Order of two Bloch levels at Γ in a face-centred cubic lattice with space group Fm3̄m

A particle in the infinite continuum has H = −∇² + V, with

V = 2 C₁ − 0.4 C₂ + 0.8 C₃
C₁ = cos x cos y cos z
C₂ = cos 2x + cos 2y + cos 2z
C₃ = cos 3x cos y cos z + cyclic

Lengths are in units of a/2π and energies of (2πħ/a)²/2m, for a cube of side a. Reciprocal vectors G = (h, j, l) have integer entries that are all even or all odd, and |G|² = h² + j² + l².

At Bloch vector k = (0, 0, 0), sector A is even under (x, y, z) → (−y, −x, z), and odd under (x, y, −z) and (y, x, z). Sector B is even under (x, −y, z) and (x, −z, −y), and odd under (−x, y, z). Bound their lowest levels, E_A and E_B, and Δ = E_B − E_A. “+ cyclic” adds the two images, under x → y → z → x, of all the terms before it in its sum.

Bounds are rounded outwards (lower ones down, upper ones up). Percentages, and bounds on Δ for this V, come from the printed numbers.

Term by term, V ≥ v = −(2×1 + 0.4×3 + 0.8×3) = −5.6.

Sector A has symmetrized waves of kinetic energy 3, 8, 11, …, of which 19 are needed.

function | kinetic energy t | mean square
f₁ = sin(x − y) sin z | 3 | 1/4
f₂ = sin 2x sin 2z − sin 2y sin 2z | 8 | 1/2
f₃ = sin(3x + y) sin z − sin(x + 3y) sin z | 11 | 1/2
f₄ = sin(3x − y) sin z + sin(x − 3y) sin z | 11 | 1/2
f₅ = sin(x − y) sin 3z | 11 | 1/4
f₆ = sin(2x − 2y) sin 2z | 12 | 1/4
f₇ = sin(3x − y) sin 3z + sin(x − 3y) sin 3z | 19 | 1/2
f₈ = sin(3x − 3y) sin z | 19 | 1/4
f₉ = sin 4x sin 2z − sin 4y sin 2z | 20 | 1/2
f₁₀ = sin 2x sin 4z − sin 2y sin 4z | 20 | 1/2
f₁₁ = sin(4x + 2y) sin 2z − sin(2x + 4y) sin 2z | 24 | 1/2
f₁₂ = sin(4x − 2y) sin 2z + sin(2x − 4y) sin 2z | 24 | 1/2
f₁₃ = sin(2x − 2y) sin 4z | 24 | 1/4
f₁₄ = sin(5x − y) sin z + sin(x − 5y) sin z | 27 | 1/2
f₁₅ = sin 4x sin 4z − sin 4y sin 4z | 32 | 1/2
f₁₆ = sin(4x − 2y) sin 4z + sin(2x − 4y) sin 4z | 36 | 1/2
f₁₇ = sin(4x − 4y) sin 2z | 36 | 1/4
f₁₈ = sin 6x sin 2z − sin 6y sin 2z | 40 | 1/2
f₁₉ = sin(6x − 2y) sin 2z + sin(2x − 6y) sin 2z | 44 | 1/2

C₁f₁ = (1/8) f₂ + (1/8) f₆
C₂f₁ = −(1/2) f₁ + (1/2) f₄ + (1/2) f₅
C₃f₁ = −(1/4) f₂ − (1/8) f₆ + (1/8) f₉ + (1/8) f₁₀ + (1/8) f₁₂ + (1/8) f₁₃
Vf₁ = 0.2 f₁ + 0.05 f₂ − 0.2 f₄ − 0.2 f₅ + 0.15 f₆ + 0.1 f₉ + 0.1 f₁₀ + 0.1 f₁₂ + 0.1 f₁₃
C₁f₄ = (1/8) f₂ + (1/4) f₆ + (1/8) f₉ + (1/8) f₁₂
C₂f₄ = f₁ + (1/2) f₃ − (1/2) f₄ + (1/2) f₇ + f₈ + (1/2) f₁₄
C₃f₄ = −(1/4) f₆ − (1/8) f₉ + (1/8) f₁₀ + (1/8) f₁₁ + (1/4) f₁₃ + (1/8) f₁₅ + (1/8) f₁₆ + (1/4) f₁₇ + (1/8) f₁₈ + (1/8) f₁₉
Vf₄ = −0.4 f₁ + 0.25 f₂ − 0.2 f₃ + 0.2 f₄ + 0.3 f₆ − 0.2 f₇ − 0.4 f₈ + 0.15 f₉ + 0.1 f₁₀ + 0.1 f₁₁ + 0.25 f₁₂ + 0.2 f₁₃ − 0.2 f₁₄ + 0.1 f₁₅ + 0.1 f₁₆ + 0.2 f₁₇ + 0.1 f₁₈ + 0.1 f₁₉

So f₁ has energy θ = 3 + 0.2 = 3.2, and squared couplings (after normalization) w₂ = 0.05²×2 = 0.005, w₄ = 0.2²×2 = 0.08, w₅ = 0.2² = 0.04, w₆ = 0.15² = 0.0225, w₉ = 0.1²×2 = 0.02, w₁₀ = 0.1²×2 = 0.02, w₁₂ = 0.1²×2 = 0.02 and w₁₃ = 0.1² = 0.01. Orthogonal to f₁ and f₄, H ≥ t + v ≥ 8 − 5.6 = 2.4. So E = 2.384 is a lower bound if the Schur complement of H − E on f₁ and f₄ is nonnegative. Each other function lowers that by at most the product of its couplings over t + v − E, which leaves 1/4 × [[a, b], [b, c]], with
a = 0.816 − 0.005/0.016 − 0.04/3.016 − 0.0225/4.016 − 0.04/12.016 − 0.03/16.016 ≥ 0.4794
c = 17.632 − 0.125/0.016 − 0.08/3.016 − 0.09/4.016 − 0.24/11.016 − 0.065/12.016 − 0.185/16.016 − 0.08/19.016 − 0.02/24.016 − 0.06/28.016 − 0.02/32.016 − 0.02/36.016 ≥ 9.7234
|b| = |−0.4 − 0.025/0.016 − 0.045/4.016 − 0.05/12.016 − 0.07/16.016| ≤ 1.9823
As a > 0 and ac ≥ b², E_A ≥ 2.384. From above, f₁ + u f₄ has energy (3.2 − 0.8 u + 22.4 u²)/(1 + 2 u²), and u = 0.025 gives E_A ≤ 3.191.

Sector B starts at t = 3, 4, 8, …, of which 13 are needed.

function | t | mean square
g₁ = sin x cos y cos z | 3 | 1/8
g₂ = sin 2x | 4 | 1/2
g₃ = sin 2x cos 2y + sin 2x cos 2z | 8 | 1/2
g₄ = sin 3x cos y cos z | 11 | 1/8
g₅ = sin x cos 3y cos z + sin x cos y cos 3z | 11 | 1/4
g₆ = sin 2x cos 2y cos 2z | 12 | 1/8
g₇ = sin 4x | 16 | 1/2
g₈ = sin 3x cos 3y cos z + sin 3x cos y cos 3z | 19 | 1/4
g₉ = sin 4x cos 2y + sin 4x cos 2z | 20 | 1/2
g₁₀ = sin 2x cos 4y + sin 2x cos 4z | 20 | 1/2
g₁₁ = sin 4x cos 2y cos 2z | 24 | 1/8
g₁₂ = sin 2x cos 4y cos 2z + sin 2x cos 2y cos 4z | 24 | 1/4
g₁₃ = sin 5x cos y cos z | 27 | 1/8

C₁g₁ = (1/8) g₂ + (1/8) g₃ + (1/8) g₆
C₂g₁ = (1/2) g₁ + (1/2) g₄ + (1/2) g₅
C₃g₁ = −(1/8) g₂ + (1/8) g₆ + (1/8) g₇ + (1/8) g₉ + (1/8) g₁₀ + (1/8) g₁₁ + (1/8) g₁₂
Vg₁ = −0.2 g₁ + 0.15 g₂ + 0.25 g₃ − 0.2 g₄ − 0.2 g₅ + 0.35 g₆ + 0.1 g₇ + 0.1 g₉ + 0.1 g₁₀ + 0.1 g₁₁ + 0.1 g₁₂
C₁g₂ = (1/2) g₁ + (1/2) g₄
C₂g₂ = g₃ + (1/2) g₇
C₃g₂ = −(1/2) g₁ + (1/2) g₅ + (1/2) g₈ + (1/2) g₁₃
Vg₂ = 0.6 g₁ − 0.4 g₃ + g₄ + 0.4 g₅ − 0.2 g₇ + 0.4 g₈ + 0.4 g₁₃

Here θ = 3 − 0.2 = 2.8, and w₂ = 0.15²×4 = 0.09, w₃ = 0.25²×4 = 0.25, w₄ = 0.2² = 0.04, w₅ = 0.2²×2 = 0.08, w₆ = 0.35² = 0.1225, w₇ = 0.1²×4 = 0.04, w₉ = 0.1²×4 = 0.04, w₁₀ = 0.1²×4 = 0.04, w₁₁ = 0.1² = 0.01 and w₁₂ = 0.1²×2 = 0.02. Keeping g₁ and g₂, with E = 1.89 below 8 − 5.6:
a = 0.91 − 0.25/0.51 − 0.12/3.51 − 0.1225/4.51 − 0.04/8.51 − 0.08/12.51 − 0.03/16.51 ≥ 0.345
c = 8.44 − 0.64/0.51 − 1.32/3.51 − 0.16/8.51 − 0.32/11.51 − 0.16/19.51 ≥ 6.754
|b| = |0.6 + 0.4/0.51 + 0.36/3.51 + 0.08/8.51| ≤ 1.497
As a > 0 and ac ≥ b², E_B ≥ 1.89. From above, g₁ + u g₂ has energy (2.8 + 1.2 u + 16 u²)/(1 + 4 u²), and u = −0.12 gives E_B ≤ 2.73.

So far −1.301 ≤ Δ ≤ 0.346, which leaves the order open. Now let P project on a sector's n functions of least kinetic energy, listed above or not. Ritz's upper bound ignores the rest. Schur's lower bound keeps the couplings to them, but lowers V to −5.6 among them. Aronszajn's lowers W = V + 5.6 ≥ 0 to WP(PWP)⁻¹PW, and also bounds the second level, which Temple's inequality needs.

sector | n | Ritz (upper) | Schur | Aronszajn | Temple | (upper − best lower)/splitting | time
A | 1 | 3.20 | 2.39 | 2.39 | no bound | 138% | 4 ms
A | 5 | 3.184 | 3.167 | 3.167 | 3.147 | 2.9% | 4 ms
A | 11 | 3.1772 | 3.1744 | 3.1744 | 3.1683 | 0.48% | 4 ms
A | 25 | 3.175188 | 3.175170 | 3.175171 | 3.175078 | 0.0029% | 5 ms
A | 60 | 3.17517326 | 3.17517321 | 3.17517321 | 3.17517281 | 8.5×10⁻⁶% | 10 ms
B | 1 | 2.80 | −1.63 | −1.61 | no bound | 753% | 4 ms
B | 3 | 2.67 | 2.49 | 2.50 | 2.13 | 29% | 4 ms
B | 7 | 2.604 | 2.584 | 2.585 | 2.438 | 3.2% | 4 ms
B | 16 | 2.58988 | 2.58960 | 2.58960 | 2.58460 | 0.048% | 5 ms
B | 36 | 2.5896396 | 2.5896379 | 2.5896380 | 2.5895832 | 0.00027% | 7 ms

Hence −0.58553526 ≤ Δ ≤ −0.58553361, and B is lower. Among all the levels at this k (uncertified), E_A is shared by bands 6 to 8 and E_B is shared by bands 3 to 5.

First-order perturbation theory gives Δ = −0.4. Second order gives 3.2 − 0.005/5 − 0.12/8 − 0.0225/9 − 0.04/17 − 0.03/21 ≈ 3.1777 for A, which is provably too high, by about 0.43% of |Δ|. For B it gives 2.8 − 0.09/1 − 0.25/5 − 0.12/8 − 0.1225/9 − 0.04/13 − 0.08/17 − 0.03/21 ≈ 2.6222, which is provably too high, by about 5.6% of |Δ|.

By Hellmann–Feynman, ⟨C⟩ is a level's slope in that term's amplitude. The means in the converged states are uncertified, and the last column is proved.

term | mean in f₁ | in state A | in g₁ | in state B | Δ without the term
C₁ | 0 | −0.01 | 0 | −0.22 | [−0.418, −0.417]
C₂ | −1/2 | −0.42 | 1/2 | 0.67 | [−0.153, −0.152]
C₃ | 0 | 0.01 | 0 | 0.07 | [−0.640, −0.639]